An electron in an island with two mirror planes and 9 facets

In nm, the crystal is cut out by z ≥ 0, y ≤ 2, x + y ≤ 3 and y + 2z ≤ 4, with their images under sign changes of x and y. Bound the lowest eigenvalue λ of the continuum −∇² with hard walls, and the confinement energy 38.1λ/m meV for an effective mass of m = 0.04 electron masses.

Bounds are rounded outwards (lower ones down, upper ones up). Gaps, percentages and energies in meV come from the printed bounds.

facet | copies | corners | area | distance from (0, 0, 1) | copies×area/distance
z = 0 | 1 | (−1, −2, 0), (1, −2, 0), (3, 0, 0), (1, 2, 0), (−1, 2, 0), (−3, 0, 0) | 16 | 1 | 16
y = 2 | 2 | (−1, 2, 0), (−1, 2, 1), (1, 2, 1), (1, 2, 0) | 2 | 2 | 2
x + y = 3 | 4 | (3, 0, 0), (1, 2, 0), (1, 2, 1), (3, 0, 2) | 3√2 | 3√2/2 | 8
y + 2z = 4 | 2 | (−3, 0, 2), (3, 0, 2), (1, 2, 1), (−1, 2, 1) | 4√5 | 2√5/5 | 20

The volume is 16/3 + 8/3 + 12 + 16/3 = 76/3, and a ball of that volume has a lower level (Faber–Krahn), so λ ≥ 2.973. A trial state that is constant on scaled copies of the surface gives λ ≤ π²Σ(area/distance)/(3×volume) ≈ π²×46.000/(3×25.333), at most 5.974.

The section at height z has the area S = 16 for 0 ≤ z ≤ 1 and 16 + 8z − 8z² for 1 ≤ z ≤ 2. By Faber–Krahn in the plane it costs at least V = (2.4048255…)²π/S, so the lowest level of −f″ + Vf is a lower bound. With each slab's least V, integrate −f″ + Vf = 3.75f downwards from f(2) = 0:

down to z | largest S | V ≥ | −f′/f
1.9 | 2.320 | 7.83 | 10.1
1.8 | 4.480 | 4.05 | 5.05
1.7 | 6.480 | 2.80 | 3.29
1.6 | 8.320 | 2.18 | 2.35
1.5 | 10.00 | 1.81 | 1.74
1.4 | 11.52 | 1.57 | 1.30
1.3 | 12.88 | 1.41 | 0.939
1.2 | 14.08 | 1.29 | 0.631
1.1 | 15.12 | 1.20 | 0.351
1 | 16.00 | 1.13 | 0.084
0.9 | 16.00 | 1.13 | −0.179
0.8 | 16.00 | 1.13 | −0.451
0.7 | 16.00 | 1.13 | −0.750
0.6 | 16.00 | 1.13 | −1.10
0.5 | 16.00 | 1.13 | −1.53
0.4 | 16.00 | 1.13 | −2.12
0.3 | 16.00 | 1.13 | −3.04
0.2 | 16.00 | 1.13 | −4.76
0.1 | 16.00 | 1.13 | −9.67
0 | 16.00 | 1.13 | −403

With no node, λ ≥ 3.75. Among states even under x → −x and y → −y, Liu's Crouzeix–Raviart bound (8179 faces) puts the first two levels above 4.21 and 6.75. Given the second, Lehmann–Goerisch turns each Ritz upper bound into a lower one, here with polynomials on 75 tetrahedra:

degree | functions | lower | upper | gap/upper | time
2 | 95 | 4.55 | 4.81 | 5.4% | 20 ms
3 | 324 | 4.7219 | 4.7319 | 0.21% | 50 ms
4 | 774 | 4.72830 | 4.72921 | 0.019% | 0.1 s
6 | 2637 | 4.72891 | 4.72902 | 0.0023% | 0.6 s

With 4.72891 ≤ λ ≤ 4.72902, the energy is 4504.28 to 4504.40 meV, of which Faber–Krahn proves 63% and the slices 79%. The lowest level that is odd under x → −x lies in [6.1155, 6.1170], by the same method, so it is 1320.6 to 1322.2 meV higher. The lowest level that is odd under y → −y lies in [7.9154, 7.9194], by the same method, so it is 3035.0 to 3039.0 meV higher.